The order of the low levels of Li₂He⁶⁺ (isosceles triangle with apex angle 90°, R = 0.6 bohr)

Two electrons move in the continuum around fixed nuclei: Li(1) and Li(2) are each a distance R from He, at an angle of 90°, where R = 0.6. In atomic units Ĥ = h₁ + h₂ + 1/r₁₂, with h = −∇²/2 − 3/r_Li(1) − 2/r_He − 3/r_Li(2). Energies omit the nuclear repulsion, 2·6/0.6 + 9/0.8485 ≈ 30.607. The point group is C2v, with Li(1) at (0, 0.42, −0.11), He at (0, 0, 0.32) and Li(2) at (0, −0.42, −0.11). Levels are numbered 1¹A₁, 2¹A₁, … in each sector. How much of their order can be proved?

Bounds are rounded outwards (lower ones down, upper ones up). Gaps come from the printed numbers.

The states of h below −1.66 are counted by the eigenvalues above 1 of its Birman–Schwinger kernel. Expanding that in 1950 Sturmians, with a bound on the rest, shows that eigenvalue number 30 is at most 0.959, so there are only 29: 12×a₁ + 7×b₂ + 7×b₁ + 3×a₂. Gaussian orbitals |i⟩ approximate those, and 5×a₁ + 2×b₂ + a₂ + 2×b₁ more allow for correlation. Bounds on their residuals prove h ≥ Σ eᵢ|i⟩⟨i| − 1.66(1 − P), where P projects on all 39. These are the main ones used below, with their radius about the centre of charge, their mean inverse distance from each kind of centre (which shows where they sit) and their e:

orbital | √⟨r²⟩ | ⟨1/r_Li(1)⟩ | ⟨1/r_He⟩ | e
1a₁ | 0.522 | 2.24 | 2.32 | −12.875
1b₂ | 0.685 | 2.36 | 1.52 | −9.154
2a₁ | 0.807 | 1.43 | 2.04 | −6.902
1b₁ | 0.930 | 1.22 | 1.29 | −5.969
3a₁ | 1.3 | 0.98 | 1.06 | −4.849
4a₁ | 1.2 | 1.14 | 1.00 | −4.038
2b₂ | 1.5 | 0.94 | 0.91 | −3.781
3b₂ | 1.6 | 0.88 | 0.77 | −3.576
1a₂ | 1.4 | 0.89 | 0.83 | −3.551

Without repulsion a configuration has its bare energy, the sum of its e. A state with an electron outside P is only known to lie above −12.875 − 1.66 = −14.535, a ceiling on every bound from these orbitals. Bazley's projection restores part of the repulsion: by Cauchy–Schwarz, 1/r₁₂ is at least the operator that is (Q r₁₂ Q)⁻¹ on a set Q of configurations and 0 elsewhere, so that replacement lowers every level. Here Q holds all 1521 products, and the true Ĥ in the same space gives upper bounds (29 s). Each gap is relative to the level's distance below the one-electron ion at −12.866.

level | leading configuration (uncertified) | its bare energy | lower | upper | gap
1¹A₁ | (1a₁)² 99% | −12.875 − 12.875 = −25.750 | −24.005 | −23.893 | 1.0%
1³B₂ | 1a₁ 1b₂ over 99% | −12.875 − 9.154 = −22.029 | −20.862 | −20.826 | 0.45%
1¹B₂ | 1a₁ 1b₂ 98% | −12.875 − 9.154 = −22.029 | −20.168 | −19.995 | 2.4%
1³A₁ | 1a₁ 2a₁ over 99% | −12.875 − 6.902 = −19.777 | −18.631 | −18.598 | 0.58%
2¹A₁ | 1a₁ 2a₁ 96% | −12.875 − 6.902 = −19.777 | −18.307 | −18.210 | 1.8%
1³B₁ | 1a₁ 1b₁ 99% | −12.875 − 5.969 = −18.844 | −17.783 | −17.755 | 0.57%
1¹B₁ | 1a₁ 1b₁ 97% | −12.875 − 5.969 = −18.844 | −17.593 | −17.523 | 1.5%
2³A₁ | 1a₁ 3a₁ 98% | −12.875 − 4.849 = −17.724 | −16.893 | −16.870 | 0.57%
3¹A₁ | (1b₂)² 88% | −9.154 − 9.154 = −18.308 | −16.877 | −16.759 | 3.0%
4¹A₁ | 1a₁ 3a₁ 96% | −12.875 − 4.849 = −17.724 | −16.775 | −16.717 | 1.5%
3³A₁ | 1a₁ 4a₁ 97% | −12.875 − 4.038 = −16.913 | −16.030 | −15.982 | 1.5%
5¹A₁ | 1a₁ 4a₁ 86% | −12.875 − 4.038 = −16.913 | −15.933 | −15.825 | 3.6%
2³B₂ | 1a₁ 2b₂ 85% | −12.875 − 3.781 = −16.656 | −15.901 | −15.871 | 1.0%
2¹B₂ | 1a₁ 2b₂ 91% | −12.875 − 3.781 = −16.656 | −15.872 | −15.827 | 1.5%
3³B₂ | 1a₁ 3b₂ 85% | −12.875 − 3.576 = −16.451 | −15.714 | −15.681 | 1.2%
3¹B₂ | 1a₁ 3b₂ 92% | −12.875 − 3.576 = −16.451 | −15.693 | −15.649 | 1.6%
1³A₂ | 1a₁ 1a₂ 97% | −12.875 − 3.551 = −16.426 | −15.657 | −15.618 | 1.4%
1¹A₂ | 1a₁ 1a₂ 96% | −12.875 − 3.551 = −16.426 | −15.649 | −15.605 | 1.6%

The same calculation puts every other level at −15.474 or above, so exactly 10·1 + 8·3 = 34 states lie lower, counting each level's spin and spatial degeneracy. The proved order is 1¹A₁ < 1³B₂ < 1¹B₂ < 1³A₁ < 2¹A₁ < 1³B₁ < 1¹B₁ < {2³A₁, 3¹A₁, 4¹A₁} < 3³A₁ < {5¹A₁, 2³B₂, 2¹B₂} < {3³B₂, 3¹B₂, 1³A₂, 1¹A₂}, with chains of overlapping enclosures in braces. Within braces, 2³A₁ lies below 4¹A₁; 3³B₂ lies below 1³A₂ and 1¹A₂.

Separate Temple–Lehmann bounds with correlated Gaussians narrow 1¹A₁ to [−23.8987761, −23.8987610], 1³B₂ to [−20.8279000, −20.8278788], 1¹B₂ to [−20.0075909, −20.0075524], 2¹A₁ to [−18.2220, −18.2190], 3¹A₁ to [−16.7752, −16.7677] and 4¹A₁ to [−16.7309, −16.7243]. That sharpens the order to 1¹A₁ < 1³B₂ < 1¹B₂ < 1³A₁ < 2¹A₁ < 1³B₁ < 1¹B₁ < 2³A₁ < 3¹A₁ < 4¹A₁ < 3³A₁ < {5¹A₁, 2³B₂, 2¹B₂} < {3³B₂, 3¹B₂, 1³A₂, 1¹A₂}. Within braces, 3³B₂ lies below 1³A₂ and 1¹A₂.

Where one configuration makes up at least half of both a triplet and a singlet of the same symmetry, the best of these enclosures test Hund's rule. The means are those of the pure configuration in each spin:

configuration | levels | ⟨r₁₂⟩ | ⟨1/r₁₂⟩ | singlet − triplet | lower level
1a₁ 1b₂ | 1³B₂, 1¹B₂ | 0.945, 0.629 | 1.20, 2.13 | [0.8202879, 0.8203476] | triplet
1a₁ 2a₁ | 1³A₁, 2¹A₁ | 0.972, 0.796 | 1.19, 1.68 | [0.3760, 0.4120] | triplet
1a₁ 1b₁ | 1³B₁, 1¹B₁ | 1.05, 0.924 | 1.11, 1.40 | [0.162, 0.260] | triplet
1a₁ 3a₁ | 2³A₁, 4¹A₁ | 1.33, 1.30 | 0.872, 1.06 | [0.1391, 0.1687] | triplet
1a₁ 4a₁ | 3³A₁, 5¹A₁ | 1.25, 1.23 | 0.959, 1.07 | [0.049, 0.205] | triplet
1a₁ 2b₂ | 2³B₂, 2¹B₂ | 1.44, 1.43 | 0.833, 0.909 | [−0.001, 0.074] | undecided
1a₁ 3b₂ | 3³B₂, 3¹B₂ | 1.56, 1.56 | 0.766, 0.844 | [−0.012, 0.065] | undecided
1a₁ 1a₂ | 1³A₂, 1¹A₂ | 1.41, 1.40 | 0.837, 0.884 | [−0.031, 0.052] | undecided